Casimir bounds for spins 2 on a sawtooth ring of 6 triangles

All 12 sites have spin s = 2. H = Σ J Sᵢ·Sⱼ over 18 bonds:
J = 3 on 1–3, 1–11, 3–5, 5–7, 7–9, 9–11
J = 1 on 1–2, 1–12, 2–3, 3–4, 4–5, 5–6, 6–7, 7–8, 8–9, 9–10, 10–11, 11–12
Bound E₀, the lowest of its 2.4×10⁸ energies, by splitting H into solvable pieces.

Bounds are rounded outwards (lower ones down, upper ones up). Gaps, the slack and its shares come from the printed numbers.

If H is a sum of pieces, E₀ is at least the sum of their lowest eigenvalues. S(A) sums the spins on the sites A, so S(A)² = Σ s(s+1) + 2Σ Sᵢ·Sⱼ. Two such spins of sizes a and b, coupled to c (written a ⊗ b → c), have S(A)·S(B) = [c(c+1) − a(a+1) − b(b+1)]/2. Images are under the 12 symmetries generated by (2 12)(3 11)(4 10)(5 9)(6 8) and (1 3)(4 12)(5 11)(6 10)(7 9).

Minimizing each bond, E₀ ≥ −12×2×(2 + 1) − 6×3×2×(2 + 1) = −180. That would need S₁·S(2,3,11,12) = −4×6 = −24, below its minimum −18.

A star is a site with some of its neighbours. A linear program shares the couplings among stars:
  0.5 S₁·S(2,3,11,12) ≥ −0.5×2×(8 + 1) = −9 [6 images]
  0.5 S₁·S(2,3,11) ≥ −0.5×2×(6 + 1) = −7 [12 images]
Pairs in several pieces get their full J: 2×0.5 = 1 on 1–2; 6×0.5 = 3 on 1–3 (and pairs equivalent by symmetry). So E₀ ≥ −6×9 − 12×7 = −138. No weights do better: ⟨Sᵢ·Sⱼ⟩ = −4 on 1–2, 1–12, 2–3, 3–4, 4–5, 5–6, 6–7, 7–8, 8–9, 9–10, 10–11, 11–12; −5 on 1–3, 1–11, 3–5, 5–7, 7–9, 9–11 obeys all such inequalities at this energy. But it makes S(1,2,3)² = 18 + 2×(−2×4 − 5) = −8, below its minimum 0.

Adding triangles:
  S₁·S(3,11) ≥ −2×(4 + 1) = −10; likewise S₃·S(1,5), S₅·S(3,7), S₇·S(5,9), S₉·S(7,11) and S₁₁·S(1,9)
  0.5 S(1,2,3)² ≥ 0; likewise S(1,11,12)², S(3,4,5)², S(5,6,7)², S(7,8,9)² and S(9,10,11)²
Pairs in several pieces get their full J: 3×1 = 3 on 1–3 (and pairs equivalent by symmetry). Subtract the squares' s(s+1) terms, 9×6 = 54. So E₀ ≥ −6×10 − 54 = −114.

S(A)², S(B)² and S(A)·S(B) commute, so mixed pieces are solvable too, bonded or not:
  −0.06 S(1,2,3)·S(4,5,11) + 0.055 S(1,2,3)² + 0.01 S(4,5,11)² is least at 3 ⊗ 6 → 9: −0.06×18 + 0.055×12 + 0.01×42 = 0 [12 images]
  0.36 S₁·S(2,3,11,12) + 0.06 S(2,3,11,12)² is least at 2 ⊗ 6 → 4: 0.36×(−14) + 0.06×42 = −2.52 [6 images]
  −0.02 S(1,3)·S(5,6,7) + 0.005 S(1,3)² + 0.015 S(5,6,7)² is least at 0 ⊗ 0 → 0: −0.02×0 + 0.005×0 + 0.015×0 = 0 [12 images]
  0.2 S₁·S(2,3,11) + 0.04 S(2,3,11)² is least at 2 ⊗ 5 → 3: 0.2×(−12) + 0.04×30 = −1.2 [12 images]
  0.73 S₁·S(3,11) + 0.02 S(3,11)² is least at 2 ⊗ 4 → 2: 0.73×(−10) + 0.02×20 = −6.9 [6 images]
Pairs in several pieces get their full J: 0.36 + 0.2 + 0.12 + 2×0.11 + 0.08 + 2×0.03 + 0.02 − 0.06 = 1 on 1–2; 2×0.73 + 2×0.36 + 4×0.2 + 2×0.11 + 2×0.03 + 2×0.01 − 2×0.02 − 4×0.06 = 3 on 1–3; 0.12 + 0.08 − 0.02 − 3×0.06 = 0 on 1–4; 0.12 + 2×0.08 + 0.04 − 4×0.02 − 4×0.06 = 0 on 1–5; 0.02 − 0.02 = 0 on 1–6; 4×0.02 − 4×0.02 = 0 on 1–7; 0.12 − 2×0.06 = 0 on 2–4 (and pairs equivalent by symmetry). Subtract the squares' s(s+1) terms, 6.12×6 = 36.72. So E₀ ≥ −6×2.52 − 12×1.2 − 6×6.9 − 36.72 = −107.64.

Any state's mean energy bounds E₀ from above. A collinear state with 3, 7, 11 down frustrates 1–2, 1–12, 4–5, 5–6, 8–9, 9–10 and gives −6×12 − 6×4 + 6×4 = −72. In a coupled state Sᵢ acts as gᵢS(A) (projection theorem), with g = 1 at first. Joining A to B adds the energy K times the product S(A)·S(B), where K = Σ J gᵢgⱼ over the bonds between them:
  Align S(1,5) to 4: g = 1/2.
  Align S(2,4,6,12) to 8: g = 1/4.
  Align S(7,11) to 4: g = 1/2.
  Align S(8,10) to 4: g = 1/2.
  S(7,11) with S₉, 4 ⊗ 2 → 2: product (6 − 20 − 6)/2 = −10, K = 2×3×(1/2) = 3, energy −30; g scales by (20 − 10)/6 = 5/3 and −2/3.
  S₃ with S(7,9,11), 2 ⊗ 2 → 4: product (20 − 6 − 6)/2 = 4, K = 0, energy 0; g scales by 1/2 and 1/2.
  S(1,5) with S(3,7,9,11), 4 ⊗ 4 → 1: product (2 − 20 − 20)/2 = −19, K = 2×3×(1/2)×(1/2) + 2×3×(5/12)×(1/2) = 2.75, energy −52.25; g scales by 1/2 and 1/2.
  S(1,3,5,7,9,11) with S(2,4,6,12), 1 ⊗ 8 → 7: product (56 − 2 − 72)/2 = −9, K = 6×1×(1/4)×(1/4) + 2×1×(5/24)×(1/4) = 23/48, energy −4.3125; g scales by (2 − 9)/56 = −1/8 and 9/8.
  S(1…7,9,11,12) with S(8,10), 7 ⊗ 4 → 11: product (132 − 56 − 20)/2 = 28, K = 2×1×(−5/192)×(1/2) + 2×1×(1/48)×(1/2) = −1/192, energy −7/48.
So E₀ ≤ −30 − 52.25 − 4.3125 − 7/48 = −2081/24, with S = 11.

method | certified E₀ | relative gap to −90.788
18 bonds | ≥ −180.000 | 98.3%
+ 72 stars | ≥ −138.000 | 52%
+ 6 triangles | ≥ −114.000 | 26%
48 pieces as above | ≥ −107.640 | 19%
best mixed pieces found on pairs, ≤ 6 connected sites, stars or bicliques (<0.1 s) | ≥ −107.520 | 18%
SDP, ⟨O†O⟩ ≥ 0 for O linear in the spins (9 moments, <0.1 s) | ≥ −114.001 | 26%
SDP, O quadratic (223 moments, 0.3 s) | ≥ −93.444 | 2.9%
collinear | ≤ −72.000 | 21%
coupled | ≤ −86.708 | 4.5%
matrix-product state (80 multiplets kept, S = 10, 9 s) | ≤ −90.788 | 0

Uncertified ⟨Sᵢ·Sⱼ⟩, averaged over images, in the matrix-product state (coupled state in brackets): −0.83 (−0.37) on 1–2, −4.49 (−4.57) on 1–3. The last split's slack, −90.788 + 107.64 = 16.852, divides among its pieces by how far their means in that state (from unrounded correlations) exceed their minima:
piece | mean | minimum | share with images
−0.06 S(1,2,3)·S(4,5,11) + 0.055 S(1,2,3)² + 0.01 S(4,5,11)² | 0.41 | 0 | 29%
0.73 S₁·S(3,11) + 0.02 S(3,11)² | −6.17 | −6.9 | 26%
0.36 S₁·S(2,3,11,12) + 0.06 S(2,3,11,12)² | −1.81 | −2.52 | 25%
0.2 S₁·S(2,3,11) + 0.04 S(2,3,11)² | −1.06 | −1.2 | 10%
−0.02 S(1,3)·S(5,6,7) + 0.005 S(1,3)² + 0.015 S(5,6,7)² | 0.135 | 0 | 10%